Extinction rate of branching run-and-tumble particles

Each site of an infinite chain is empty (0) or holds a particle (moving right, R, or left, L). Strings of adjacent sites change as follows:
R → 0 and L → 0 at rate 1 each
R0 → 0R and 0L → L0 at rate 1.5 each
R → L and L → R at rate 1.5 each
R0 → RR and 0L → LL at rate 0.25 each
RL → 00 at rate 0.5
0R → LR and L0 → LR at rate 0.25 each
Bound the gap α above the empty state: the supremum of the rates at which the mean particle number decays exponentially from every finite start.

Bounds are rounded outwards (lower ones down, upper ones up). Percentages come from the printed bounds.

Let [w] count the occurrences of a pattern w, with * for any site, and let a prime denote the expected rate of change. Empty sites can be eliminated, as in [R0] = [R] − [RL] − [RR]. Then
[L]′ = −2.25[L] + 1.75[R] − 0.25[LL] − 0.25[LR] − 0.75[RL] − 0.25[RR]
[R]′ = 1.75[L] − 2.25[R] − 0.25[LL] − 0.25[LR] − 0.75[RL] − 0.25[RR]
[LL]′ = 0.25[L] − 6.75[LL] + 1.5[LR] + 1.25[RL] + 1.75[L*L] + 0.25[L*R] − 0.25[LLL] − 0.25[LLR] − 1.75[LRL] − 0.25[LRR] + [RLL]
[LR]′ = 0.25[L] + 0.25[R] + 1.25[LL] − 8.5[LR] + 1.25[RR] + 1.5[LLR] + [LRL] + 1.5[LRR] + [RLR]
[RL]′ = 1.5[LL] − 5.5[RL] + 1.5[RR] + 0.25[L*L] − 0.25[LLL] − 0.25[LRL] + 3.5[R*L] + 0.25[R*R] − 3.5[RLL] − 0.25[RLR] − 3.5[RRL] − 0.25[RRR]
[RR]′ = 0.25[R] + 1.5[LR] + 1.25[RL] − 6.75[RR] + 0.25[L*R] − 0.25[LLR] − 0.25[LRR] + 1.75[R*R] − 1.75[RLR] + [RRL] − 0.25[RRR]

Lower bounds. These equations need not close. It is enough to find a combination F, at least a multiple of the particle number, with F′ ≤ −γF in every finite configuration; then α ≥ γ.
- F = [L] + [R] has F′ = −0.5[L] − 0.5[R] − 0.5[LL] − 0.5[LR] − 1.5[RL] − 0.5[RR]. On the configurations R, L, RR, RL, LR, LL, −F′/F is 0.50, 0.50, 0.75, 1.25, 0.75, 0.75. In general −F′ − 0.5F = 0.5[RR] + 1.5[RL] + 0.5[LR] + 0.5[LL] ≥ 0, so α ≥ 0.5.
- F = 15[L] + 15[R] − 3[LL] − 2[LR] − 6[RL] − 3[RR] = 10[R] + 12[L] + 2[0R] + 3[0L] + 3[R0] + 2[RR] has F′ = −8.75[L] − 8.75[R] + 1.25[LL] + 0.5[LR] + 3[RL] + 1.25[RR] − 6.75[L*L] − 1.5[L*R] + 2.25[LLL] − 1.5[LLR] + 4.75[LRL] − 1.5[LRR] − 21[R*L] − 6.75[R*R] + 18[RLL] + 4.75[RLR] + 18[RRL] + 2.25[RRR]. On the configurations R, L, RR, RL, LR, LL, −F′/F is 0.58, 0.58, 0.60, 0.60, 0.61, 0.60. In general −F′ − 0.58F = 0.59[RR] + 0.58[RL] + 0.76[LR] + 0.59[LL] + 0.05[0R0] + 0.05[0L0] + 6.75[R0R] + 21[R0L] + 4.45[RRR] + 2.95[RRL] + 1.95[RLR] + 2.95[RLL] + 1.5[L0R] + 6.75[L0L] + 2.95[LRR] + 1.95[LRL] + 2.95[LLR] + 4.45[LLL] ≥ 0, so α ≥ 0.58.

Upper bounds. Ending the process once its particles span more than 2 sites only speeds the decay. The shapes R, L, RR, RL, LR, LL then have the generator G = [[−3,1.5,0.25,0,0.25,0], [1.5,−3,0,0,0.25,0.25], [2,0,−7,1.5,1.5,0], [1,1,1.5,−6,0,1.5], [1,1,1.5,0,−8.5,1.5], [0,2,0,1.5,1.5,−7]]. The vector f = (20, 20, 14, 17, 11, 14) has −Gf = (23.75, 23.75, 16, 20, 11.5, 16) ≤ 1.19f, so α ≤ 1.19. Widths 1, 2, 3, 5, 7 with f optimized give 1.50, 1.19, 0.974, 0.775, 0.696 (the last in 2 s).

An F with F′ ≥ −γF likewise gives α ≤ γ. Linear programs over the patterns up to each length, verified in integers, give:
length | α ≥ | α ≤ | seconds
1 | 0.500 | 1.50 | 0.2
2 | 0.588 | 1.02 | 0.2
3 | 0.617 | 0.862 | 0.3
4 | 0.628 | 0.772 | 0.7
5 | 0.631 | 0.720 | 8

So 0.631 ≤ α ≤ 0.696, a width of 9.3% of the upper bound. Counts of single sites reach 72% of the upper bound.